A one-dimensional cluster A₂BC with contact forces

The real line holds two bosons A of mass 3, one particle B of mass 2 and a fixed centre C. H = Σpᵢ²/2mᵢ + Σgᵢⱼδ(xᵢ − xⱼ) over six pairs (ħ = 1), where g(AA) = −2, g(AB) = −2, g(AC) = −2 and g(BC) = −1. Is A₂BC stable, and where is the bottom E of its spectrum?

Decimal bounds, including those on the margin of stability, are rounded outwards (lower ones down, upper ones up). Percentages come from the printed bounds.

A pair of reduced mass μ has the cusp exp(−κ|x|), with κ = −μg: κ(AA) = 2 × 3/2 = 3, κ(AB) = 2 × 6/5 = 12/5, κ(AC) = 2 × 3 = 6 and κ(BC) = 1 × 2 = 2. So A₂ is bound at −½ × 3 × 2 = −3, AB is bound at −½ × 12/5 × 2 = −12/5, AC is bound at −½ × 6 × 2 = −6 and BC is bound at −½ × 2 × 1 = −1.

Share each particle's kinetic energy equally among its attractive pairs (three for A, three for B), which then have reduced masses μ(AA) = 9/2, μ(AB) = 18/5, μ(AC) = 9 and μ(BC) = 6. That gives E ≥ −Σμg²/2 = −312/5 = −62.4000.

Barta: E is at least the least Hψ/ψ of any positive ψ. The product ψ of the six cusps cancels every δ, and decays in each gap at the rate a = Σκ of the pairs spanning it. With vᵢ = −∂ᵢ ln ψ/mᵢ, the six orderings up to reflection have
ordering | a | v | Hψ/ψ = −Σ½mv² | probability, rounded to sum to 1
AABC | 57/5, 84/5, 14 | −19/5, −9/5, 7/5, 0 | −1083/50 − 243/50 − 49/25 = −712/25 | 0.0949
AACB | 57/5, 84/5, 34/5 | −19/5, −9/5, 0, 17/5 | −1083/50 − 243/50 − 289/25 = −952/25 | 0.1954
ABAC | 57/5, 67/5, 14 | −19/5, −1, −1/5, 0 | −1083/50 − 1 − 3/50 = −568/25 | 0.1190
ABCA | 57/5, 67/5, 57/5 | −19/5, −1, 0, 19/5 | −1083/50 − 1 − 1083/50 = −1108/25 | 0.1462
ACAB | 57/5, 67/5, 34/5 | −19/5, 0, 11/5, 17/5 | −1083/50 − 363/50 − 289/25 = −1012/25 | 0.2450
BAAC | 34/5, 67/5, 14 | −17/5, −11/5, −1/5, 0 | −289/25 − 363/50 − 3/50 = −472/25 | 0.1995
The least value, in ABCA, proves E ≥ −1108/25 = −44.3200. The probabilities go as 1/Πa, and averaging with their unrounded values gives E ≤ −33.0103.

The v need not be a gradient. Squaring ∂ᵢ + mᵢvᵢ proves E ≥ −max Σ½mv² whenever the separation speeds of two neighbours, before and after their exchange, add up to at least −2g: 4 for AA, 4 for AB, 4 for AC and 2 for BC. The centre C keeps v = 0. The optimum rounds to this, with v reversed and negated in mirror images.
ordering | v | Σ½mv²
AABC | −4.19, −2.19, 0.84, 0 | 34.2339
AACB | −3.79, −1.79, 0, 2.84 | 34.4179
ABAC | −4.41, −1.94, −0.97, 0 | 34.3471
ABCA | −3.61, −1, 0, 3.03 | 34.3195
ACAB | −3.06, 0, 2.21, 3.6 | 34.33155
BAAC | −4.47, −2.94, −0.94, 0 | 34.2717
In ACAB, for instance, AC has 3.06 + 0.94 = 4 with CAAB, CA has 2.21 + 1.79 = 4 with AACB and AB has 1.39 + 2.61 = 4 with ACBA. Hence E ≥ −34.4179.

For an upper bound, let the rate in a gap depend freely on the two groups that it separates: a = 10.9 for A–ABC, 6.9 for B–A₂C, 16.4 for C–A₂B, 17 for A₂–BC and 13.9 for AB–AC.
ordering | probability, rounded to sum to 1 | v | Σ½mv² | contacts Σga
AABC | 0.0887 | −109/30, −61/30, 0.3, 0 | 26.09 | −21.8 − 34 − 16.4 = −72.2
AACB | 0.2107 | −109/30, −61/30, 0, 3.45 | 37.91 | −21.8 − 34 − 6.9 = −62.7
ABAC | 0.1084 | −109/30, −1.5, −5/6, 0 | 23.09 | −21.8 − 27.8 − 32.8 = −82.4
ABCA | 0.1632 | −109/30, −1.5, 0, 109/30 | 41.85 | −21.8 − 13.9 − 21.8 = −57.5
ACAB | 0.2577 | −109/30, 0, 7/3, 3.45 | 39.87 | −21.8 − 27.8 − 13.8 = −63.4
BAAC | 0.1713 | −3.45, −7/3, −5/6, 0 | 21.11 | −13.8 − 27.8 − 32.8 = −74.4
The unrounded entries give E ≤ −33.4887, and sums of 3, 8 and 24 such functions, with identical particles told apart and then symmetrized, give −33.5879, −33.8075 and −33.9041 (1.0 s).

Against E ≤ −33.9041, relative gaps are 84% for shared kinetic energy, 31% for Barta and 1.3% for the unrounded v, whose bound is −34.3359 (10 ms). Uncertified, the optimum's multipliers (and the trial state) give probability 0.285 (0.272) to ACAB, 0.236 (0.224) to AACB and 0.189 (0.175) to ABCA, the trial state's three likeliest orderings, while ⟨δ⟩ is 5.90 (5.76) for AA, 4.66 (4.57) for AB, 8.28 (8.20) for AC and 5.11 (5.16) for BC.

The same bound on the fragments gives thresholds of at least −20.2800 for B + A₂C, at least −12.1449 for A + ABC, at least −10.3900 for C + A₂B, −42/5 for AB + AC and −4 for A₂ + BC. So A₂BC is stable, by at least 13.6241, or about 40% of |E|.